The order of levels in a sextic potential in three dimensions

(a) A particle in three dimensions has H = −∇² + V with V = r⁶/2 (ħ²/2m = 1). Let E(n, ℓ) be the level with n radial nodes and angular momentum ℓ ≥ 0. Place E(1, 0) among the nodeless levels E(0, ℓ).
(b) Place E(1, 2) among the nodeless levels E(0, ℓ). The rest is as in (a).

Bounds are rounded outwards (lower ones down, upper ones up). Percentages come from the rounded numbers as printed.

(a) Sector ℓ = 0. Here ∇²ψ = ψ″ + 2ψ′/r, with weight r². The harmonic potential V₀ = 4r² has levels eₙ = 2(4n + 3). Since
  V − V₀ + 9/2 = r⁶/2 − 4r² + 9/2 = (1/2)r²(r² − 2)² + 2(r² − 3/2)² ≥ 0
min–max gives E(1, 0) ≥ 14 − 9/2 = 19/2.

Take φ = e^(−5r²/4) and the orthogonal χ = (r² − 3/5)φ. Matrix elements are taken as (g, Hh) = ∫(g′h′ + Vgh). Averaging over the normalized φ², ⟨rⁿ⁺²⟩/⟨rⁿ⟩ = (n + 3)/5, so ⟨r²⟩ = 3/5, ⟨r⁴⟩ = 3/5, ⟨r⁶⟩ = 21/25, ⟨r⁸⟩ = 189/125 and ⟨r¹⁰⟩ = 2079/625. Then
  (φ, Hφ) = ⟨r⁶/2 + 25r²/4⟩ = 21/50 + 15/4 = 417/100
  (φ, Hχ) = ⟨r⁸/2 − 3r⁶/10 + 25r⁴/4 − 35r²/4⟩ = 189/250 − 63/250 + 15/4 − 21/4 = −249/250
  (χ, Hχ) = ⟨r¹⁰/2 − 3r⁸/5 + 643r⁶/100 − 35r⁴/2 + 49r²/4⟩ = 2079/1250 − 567/625 + 13503/2500 − 21/2 + 147/20 = 3759/1250
  ‖χ‖² = ⟨r⁴ − 6r²/5 + 9/25⟩ = 3/5 − 18/25 + 9/25 = 6/25
The Ritz values solve (E − 417/100)(E − 1253/100) = 20667/5000, so E(0, 0) ≤ 167/20 − √((209/50)² + 20667/5000) < 3.71 and E(1, 0) ≤ 167/20 + √((209/50)² + 20667/5000) < 13.00.

Sector ℓ = 1, where ψ = rf(r) times a harmonic and the weight is r⁴. The state f = e^(−ar²/2) has ⟨rⁿ⁺²⟩/⟨rⁿ⟩ = (n + 5)/(2a), and kinetic energy 5a/2. So ⟨H⟩ = 5a/2 + 315/(16a³), which has a minimum near a = 2.20, and a = 2 gives E(0, 1) ≤ 5 + 315/128 = 955/128 < 7.47.

Sector ℓ = 3, where ψ = r³f(r) times a harmonic and the weight is r⁸. Here H ≥ inf U with U = V + div W − W² and div W = W′ + 8W/r. For W = 2r,
  div W = 18 and W² = 4r²
  U = r⁶/2 − 4r² + 18
  U − 27/2 = r⁶/2 − 4r² + 9/2 = (1/2)r²(r² − 2)² + 2(r² − 3/2)² ≥ 0
so E(0, 3) ≥ 27/2 = 13.5.

So E(0, 1) < E(1, 0) < E(0, 3), with 9.50 ≤ E(1, 0) ≤ 13.00, a width of 39% of its numerical height above E(0, 0). These bounds don't place E(0, 2). Numerically (uncertified), E(1, 0) ≈ 12.559, E(0, 0) ≈ 3.648, E(0, 1) ≈ 7.119, E(0, 2) ≈ 11.229 and E(0, 3) ≈ 15.895.

(b) Sector ℓ = 2. Writing ψ = r²Yf(r), with Y a spherical harmonic, makes f a radial function in 7 dimensions, with ∇²f = f″ + 6f′/r and weight r⁶. Let ξ = P exp(−∫W dr) have one node. States that vanish at ξ's node form a subspace of codimension one, on which Barta's argument works on each side, so E(1, 2) ≥ inf U with U = Hξ/ξ = V + div W − W² + (2WP′ − ∇²P)/P and div W = W′ + 6W/r. W is chosen to cancel the pole, and primes mean d/dr. Take P = r² − 17/12 and W = r³/2 + 5r/3 + 13/(96r). Then
  2WP′ − ∇²P = 2r⁴ + 20r²/3 − 323/24 = (2r² + 19/2)(r² − 17/12)
  V + div W − W² = r⁶/4 − 5r⁴/3 + 457r²/288 + 1615/144 + 6071/(9216r²)
  U = r⁶/4 − 5r⁴/3 + 1033r²/288 + 2983/144 + 6071/(9216r²)
  r²(U − 515/22) = r⁸/4 − 5r⁶/3 + 1033r⁴/288 − 4267r²/1584 + 6071/9216 = (r² − 11/4)²[(1/4)(r² − 7/12)² + 7/17424] + (19/2904)(r² − 11/8)² ≥ 0
so E(1, 2) ≥ 515/22 > 23.40.

Take φ = r e^(−7r²/4) and the orthogonal χ = (r² − 9/7)φ. Averaging over the normalized φ², ⟨rⁿ⁺²⟩/⟨rⁿ⟩ = (n + 9)/7, so ⟨1/r²⟩ = 1, ⟨r²⟩ = 9/7, ⟨r⁴⟩ = 99/49, ⟨r⁶⟩ = 1287/343, ⟨r⁸⟩ = 19305/2401 and ⟨r¹⁰⟩ = 328185/16807. Then
  (φ, Hφ) = ⟨r⁶/2 + 49r²/4 − 7 + 1/r²⟩ = 1287/686 + 63/4 − 7 + 1 = 15951/1372
  (φ, Hχ) = ⟨r⁸/2 − 9r⁶/14 + 49r⁴/4 − 119r²/4 + 12 − 9/(7r²)⟩ = 19305/4802 − 11583/4802 + 99/4 − 153/4 + 12 − 9/7 = −5655/4802
  (χ, Hχ) = ⟨r¹⁰/2 − 9r⁸/7 + 2563r⁶/196 − 105r⁴/2 + 261r²/4 − 135/7 + 81/(49r²)⟩ = 328185/33614 − 173745/16807 + 3298581/67228 − 1485/14 + 2349/28 − 135/7 + 81/49 = 291771/33614
  ‖χ‖² = ⟨r⁴ − 18r²/7 + 81/49⟩ = 99/49 − 162/49 + 81/49 = 18/49
The Ritz values solve (E − 15951/1372)(E − 32419/1372) = 3553225/941192, so E(0, 2) ≤ 3455/196 − √((4117/686)² + 3553225/941192) < 11.32 and E(1, 2) ≤ 3455/196 + √((4117/686)² + 3553225/941192) < 23.94.

Sector ℓ = 4, where ψ = r⁴f(r) times a harmonic and the weight is r¹⁰. Take f = φ = r^(3/2) e^(−7r²/4), so that f′/φ = 3/(2r) − 7r/2. Averaging over the normalized φ², ⟨rⁿ⁺²⟩/⟨rⁿ⟩ = (n + 14)/7, so ⟨1/r²⟩ = 7/12, ⟨r²⟩ = 2 and ⟨r⁶⟩ = 576/49. Then
  kinetic = ⟨49r²/4 − 21/2 + 9/(4r²)⟩ = 49/2 − 21/2 + 21/16 = 245/16
  potential = ⟨r⁶/2⟩ = 288/49
and E(0, 4) ≤ 245/16 + 288/49 = 16613/784 < 21.20.

Sector ℓ = 5, where ψ = r⁵f(r) times a harmonic and the weight is r¹². Here H ≥ inf U with U = V + div W − W² and div W = W′ + 12W/r. For W = 3r,
  div W = 39 and W² = 9r²
  U = r⁶/2 − 9r² + 39
  U − 97/4 = r⁶/2 − 9r² + 59/4 = (r² − 5/2)²(r²/2 + 31/16) + (9/16)(r² − 13/6)² ≥ 0
so E(0, 5) ≥ 97/4 = 24.25.

So E(0, 4) < E(1, 2) < E(0, 5), with 23.40 ≤ E(1, 2) ≤ 23.94, a width of 4.4% of its numerical height above E(0, 2). Numerically (uncertified), E(1, 2) ≈ 23.611, E(0, 2) ≈ 11.229, E(0, 4) ≈ 21.057 and E(0, 5) ≈ 26.673.